A one-dimensional cluster A₃B₂ with contact forces

The real line holds three bosons A of mass 9 and two bosons B of mass 2. H = Σpᵢ²/2mᵢ + Σgᵢⱼδ(xᵢ − xⱼ) over ten pairs (ħ = 1), where g(AA) = −3, g(AB) = −1 and g(BB) = −4. Is A₃B₂ stable, and where is the bottom E of its spectrum?

Decimal bounds, including those on the margin of stability, are rounded outwards (lower ones down, upper ones up). Percentages come from the printed bounds.

A pair of reduced mass μ has the cusp exp(−κ|x|), with κ = −μg: κ(AA) = 3 × 9/2 = 27/2, κ(AB) = 1 × 18/11 = 18/11 and κ(BB) = 4 × 1 = 4. So A₂ is bound at −½ × 27/2 × 3 = −81/4, AB is bound at −½ × 18/11 × 1 = −9/11 and B₂ is bound at −½ × 4 × 4 = −8.

Hall–Post: the internal kinetic energy is the sum of the pairs' relative ones with weights (mᵢ + mⱼ)/31, and each weight divides that pair's energy. That gives E ≥ −3 × (81/4)/(18/31) − 6 × (9/11)/(11/31) − 8/(4/31) = −174685/968 ≥ −180.4598.

Barta: E is at least the least Hψ/ψ of any positive ψ. The product ψ of the ten cusps cancels every δ, and decays in each gap at the rate a = Σκ of the pairs spanning it. With vᵢ = −∂ᵢ ln ψ/mᵢ, the six orderings up to reflection have
ordering | a | v | Hψ/ψ = −Σ½mv² | probability
AAABB | 333/11, 369/11, 108/11, 98/11 | −37/11, −4/11, 29/11, 5/11, 49/11 | −12321/242 − 72/121 − 7569/242 − 25/121 − 2401/121 = −12443/121 | 0.4806
AABAB | 333/11, 369/11, 395/11, 98/11 | −37/11, −4/11, −13/11, 3, 49/11 | −12321/242 − 72/121 − 169/121 − 81/2 − 2401/121 = −13703/121 | 0.1314
AABBA | 333/11, 369/11, 395/11, 333/11 | −37/11, −4/11, −13/11, 31/11, 37/11 | −12321/242 − 72/121 − 169/121 − 961/121 − 12321/242 = −13523/121 | 0.0387
ABAAB | 333/11, 395/11, 395/11, 98/11 | −37/11, −31/11, 0, 3, 49/11 | −12321/242 − 961/121 − 81/2 − 2401/121 = −14423/121 | 0.1227
ABABA | 333/11, 395/11, 395/11, 333/11 | −37/11, −31/11, 0, 31/11, 37/11 | −12321/242 − 961/121 − 961/121 − 12321/242 = −14243/121 | 0.0181
BAAAB | 98/11, 395/11, 395/11, 98/11 | −49/11, −3, 0, 3, 49/11 | −2401/121 − 81/2 − 81/2 − 2401/121 = −14603/121 | 0.2085
The least value, in BAAAB, proves E ≥ −14603/121 ≥ −120.6860. The probabilities go as 1/Πa, halved for ABABA and BAAAB with no separate mirror image, and averaging with their unrounded values gives E ≤ −110.5482.

The v need not be a gradient. Squaring ∂ᵢ + mᵢvᵢ proves E ≥ −max Σ½mv² whenever the separation speeds of two neighbours, before and after their exchange, add up to at least −2g: 6 for AA, 2 for AB and 8 for BB. The optimum rounds to this, with v reversed and negated in mirror images.
ordering | v | Σ½mv²
AAABB | −3.46, −0.46, 2.54, 1.12, 5.12 | 111.3254
AABAB | −3.4, −0.4, −0.52, 2.9, 4.52 | 111.2858
AABBA | −3.37, −0.37, −1.05, 2.95, 3.33 | 111.42715
ABAAB | −3.31, −2.2, −0.08, 2.92, 4.32 | 111.20245
ABABA | −3.28, −2.68, 0, 2.68, 3.28 | 111.1904
BAAAB | −3.89, −3, 0, 3, 3.89 | 111.2642
In AAABB, for instance, AA has 2 × 3 = 6, AB has −1.42 + 3.42 = 2 with AABAB and BB has 2 × 4 = 8. Hence E ≥ −111.42715.

For an upper bound, let the rate in a gap depend freely on the two groups that it separates: a = 30.6 for A–A₂B₂, 9 for B–A₃B, 34.3 for A₂–AB₂, 35.6 for AB–A₂B and 11.3 for B₂–A₃.
ordering | probability, rounded to sum to 1 | v | Σ½mv² | contacts Σga
AAABB | 0.4383 | −3.4, −37/90, 23/9, 1.15, 4.5 | 103.7 | −91.8 − 102.9 − 11.3 − 36 = −242
AABAB | 0.1391 | −3.4, −37/90, −0.65, 133/45, 4.5 | 112.8 | −91.8 − 34.3 − 35.6 − 9 = −170.7
AABBA | 0.0409 | −3.4, −37/90, −0.65, 2.5, 3.4 | 111.5 | −91.8 − 34.3 − 142.4 − 30.6 = −299.1
ABAAB | 0.1341 | −3.4, −2.5, 0, 133/45, 4.5 | 117.8 | −30.6 − 35.6 − 106.8 − 9 = −182
ABABA | 0.0197 | −3.4, −2.5, 0, 2.5, 3.4 | 116.5 | −30.6 − 35.6 − 35.6 − 30.6 = −132.4
BAAAB | 0.2279 | −4.5, −133/45, 0, 133/45, 4.5 | 119.1 | −9 − 106.8 − 106.8 − 9 = −231.6
The unrounded entries give E ≤ −110.8857, and sums of 3, 8 and 24 such functions, with identical particles told apart and then symmetrized, give −110.9302, −111.0443 and −111.0883 (5.7 s).

Against E ≤ −111.0883, relative gaps are 62% for Hall–Post, 8.6% for Barta and 0.18% for the unrounded v, whose bound is −111.2880 (10 ms). Uncertified, the optimum's multipliers (and the trial state) give probability 0.393 (0.417) to AAABB, 0.266 (0.248) to BAAAB and 0.139 (0.138) to AABAB, the trial state's three likeliest orderings, while ⟨δ⟩ is 18.34 (18.34) for AA, 5.89 (5.88) for AB and 5.53 (5.46) for BB.

The same bound on the fragments gives thresholds of −89 for B₂ + A₃, at least −88.1467 for B + A₃B, at least −39.4567 for A + A₂B₂, at least −31.7869 for A₂ + AB₂ and at least −24.2689 for AB + A₂B. So A₃B₂ is stable, by at least 22.0883 and at most 22.2880, against B₂ + A₃.